Extinction rate of a population with splitting, gap filling and erosion

Each site of an infinite chain is empty (0) or holds a particle (1). Strings of adjacent sites change as follows:
1 → 0 at rate 1
010 → 101 at rate 0.75
101 → 111 at rate 0.25
10 → 00 and 01 → 00 at rate 1 each
Bound the gap α above the empty state: the supremum of the rates at which the mean particle number decays exponentially from every finite start.

Bounds are rounded outwards (lower ones down, upper ones up). Percentages come from the printed bounds.

Let [w] count the occurrences of a pattern w, with * for any site, and let a prime denote the expected rate of change. Empty sites can be eliminated, as in [10] = [1] − [11]. Then
[1]′ = −2.25[1] + 0.5[11] + 0.25[1*1] + 0.5[111]
[11]′ = −4[11] + 2[1*1] − 0.75[1*11] − 0.75[11*1] + 1.5[1111]
[1*1]′ = 0.75[1] − 1.5[11] − 7.5[1*1] + 4.25[111] + 1.5[1**1] + 1.25[1*11] + 1.25[11*1] − 2[1111] − 0.75[1**11] + 0.75[1*111] − 0.75[11**1] + 0.75[111*1]
[111]′ = 0.25[1*1] − 5.25[111] + [1*11] + [11*1] − 1.5[11*11] + 1.5[11111]

Lower bounds. These equations need not close. It is enough to find a combination F, at least a multiple of the particle number, with F′ ≤ −γF in every finite configuration; then α ≥ γ.
- F = [1] has F′ = −2.25[1] + 0.5[11] + 0.25[1*1] + 0.5[111]. On the configurations 1, 11, 101, 111, 1001, 1011, 1101, 1111, −F′/F is 2.25, 2.00, 2.13, 1.67, 2.25, 2.00, 2.00, 1.50. In general −F′ − F = [01] + 0.25[001] + 0.75[011] ≥ 0, so α ≥ 1.
- F = 3[1] + [11] has F′ = −6.75[1] − 2.5[11] + 2.75[1*1] + 1.5[111] − 0.75[1*11] − 0.75[11*1] + 1.5[1111]. On the configurations 1, 11, 101, 111, 1001, 1011, 1101, 1111, −F′/F is 2.25, 2.29, 1.79, 1.91, 2.25, 2.08, 2.08, 1.73. In general −F′ − 1.25F = 0.25[01] + 1.25[001] + 5.75[011] + 0.75[0010] + 0.75[0100] ≥ 0, so α ≥ 1.25.
- F = 15[1] + 8[11] + 3[1*1] + 8[111] = 15[1] + 8[11] + 3[101] + 11[111] has F′ = −31.5[1] − 29[11] − 0.75[1*1] − 21.75[111] + 4.5[1**1] + 5.75[1*11] + 5.75[11*1] + 6[1111] − 2.25[1**11] + 2.25[1*111] − 2.25[11**1] − 12[11*11] + 2.25[111*1] + 12[11111]. On the configurations 1, 11, 101, 111, 1001, 1011, 1101, 1111, −F′/F is 2.10, 2.42, 1.93, 2.43, 1.95, 2.04, 2.04, 2.23. In general −F′ − 1.77F = 0.07[11] + 0.45[001] + 0.75[111] + 12.11[0011] + 22[0111] + 12.11[1100] + 2.25[00010] + 2.25[01000] + 0.39[01010] + 16.11[11011] ≥ 0, so α ≥ 1.77.

Upper bounds. Ending the process once its particles span more than 3 sites only speeds the decay. The shapes 1, 11, 101, 111 then have the generator G = [[−3.75,0,0.75,0], [4,−4,0,0], [6,0,−7.75,0.25], [0,4,1,−5]]. The vector f = (7, 20, 10, 38) has −Gf = (18.75, 52, 26, 100) ≤ 2.68f, so α ≤ 2.68. Widths 2, 4, 6, 9, 12 with f optimized give 3.75, 2.27, 2.147, 2.13663, 2.13638 (the last in 4 s).

An F with F′ ≥ −γF likewise gives α ≤ γ. Linear programs over the patterns up to each length, verified in integers, give:
length | α ≥ | α ≤ | seconds
1 | 1.00 | 2.25 | 0.2
2 | 1.26 | 2.25 | 0.2
3 | 1.78 | 2.156 | 0.2
4 | 2.044 | 2.147 | 0.3
5 | 2.118 | 2.1380 | 0.4
6 | 2.1324 | 2.13661 | 0.8
8 | 2.13610 | 2.13637 | 17

So 2.13610 ≤ α ≤ 2.13637, a width of 0.013% of the upper bound. Counts of single sites reach 47% of the upper bound.